A stack of three layers of electrons

Fermions with the Coulomb interaction fill parallel planes, each with density 1/(πr_s²) and a neutralizing background in that plane, with no tunnelling. In Hartree units, we bound the ground-state energy per particle, ε, for d = 20, 40 and 80.

Layer | Height z | Charge | r_s | Flavours | Principal masses
1 | 0 | −1 | 30 | 1 | 1, 9
2 | d | −1 | 40 | 4 | 5
3 | 2d | −1 | 40 | 4 | 5, 45

Bounds on ε are rounded outwards (lower ones down, upper ones up). Gaps and the trial's gain come from the printed numbers.

A layer with ν flavours has kinetic energy at least t = 1/(ν m r_s²), and its Fermi sea has the exchange energy −8/(3π√ν r_s), with m the masses' geometric mean and exchange reduced by the ellipse. From above, each layer is independently a sea, a polarized sea or a crystal (a polarized determinant of Gaussians on a triangular lattice). Let x be its share of the particles.

Layer | Share x | t | Exchange | Best state | Kinetic | Potential
1 | 16/34 | 0.000370 | −0.0263 | crystal | 0.00202 | −0.03470
2 | 9/34 | 0.0000312 | −0.0106 | crystal | 0.000778 | −0.02682
3 | 9/34 | 0.0000104 | −0.00986 | crystal | 0.000601 | −0.02706
So Σxt = 0.000185 and ε ≤ −0.0292.

From below (Onsager, Lieb–Narnhofer), smear each charge of layer i, and its background, over a ball of radius Rᵢ, and let zᵢⱼ be the layers' distances. By Newton's theorem that can only lower repulsion. The smeared energy is positive, once the self-energies 3x/(5R) are added. A sheet's potential is −2πn|z|, so unsmearing the backgrounds costs xᵢ⟨|zᵢⱼ + h − h′| − zᵢⱼ⟩/r_s,j² for each ordered pair of layers, h and h′ being heights in their balls. Within a layer that's 18xR/(35r_s²). For hollow shells 3/5 and 18/35 become 1/2 and 2/3.

d = 20 | 1 | 2 | 3
R | 28 | 27 | 32
R/r_s | 0.93 | 0.68 | 0.80
self-energy | 0.010084 | 0.005882 | 0.004963
own background | 0.007529 | 0.002297 | 0.002723
The overlap 1–2 (28 + 27 > 20) costs 0.001245, 2–3 (27 + 32 > 20) costs 0.000897 and 1–3 (28 + 32 > 40) costs 0.000069. So ε ≥ 0.000185 − 0.020929 − 0.012549 − 0.002211, which certifies −0.0356.

d = 40 | 1 | 2 | 3
R | 31 | 36 | 39
R/r_s | 1.0 | 0.90 | 0.98
self-energy | 0.009108 | 0.004412 | 0.004072
own background | 0.008336 | 0.003063 | 0.003318
The overlap 2–3 (36 + 39 > 40) costs 0.000234 and 1–2 (31 + 36 > 40) costs 0.000189. So ε ≥ 0.000185 − 0.017592 − 0.014717 − 0.000423, which certifies −0.0326.

d = 80 | 1 | 2 | 3
R | 32 | 43 | 43
R/r_s | 1.1 | 1.1 | 1.1
self-energy | 0.008824 | 0.003694 | 0.003694
own background | 0.008605 | 0.003659 | 0.003659
The overlap 2–3 costs less than 0.000001. So ε ≥ 0.000185 − 0.016212 − 0.015923 − 0.000001, which certifies −0.0320.

ε ≥ | d = 20 | d = 40 | d = 80
equal shells | −0.0373 (R = 23) | −0.0340 (R = 27) | −0.0336 (R = 30)
unequal shells | −0.0371 | −0.0339 | −0.0333
unequal balls | −0.0356 | −0.0326 | −0.0320
best gap/0.0294, the trial's gain over Σxt | 22% | 12% | 9.5%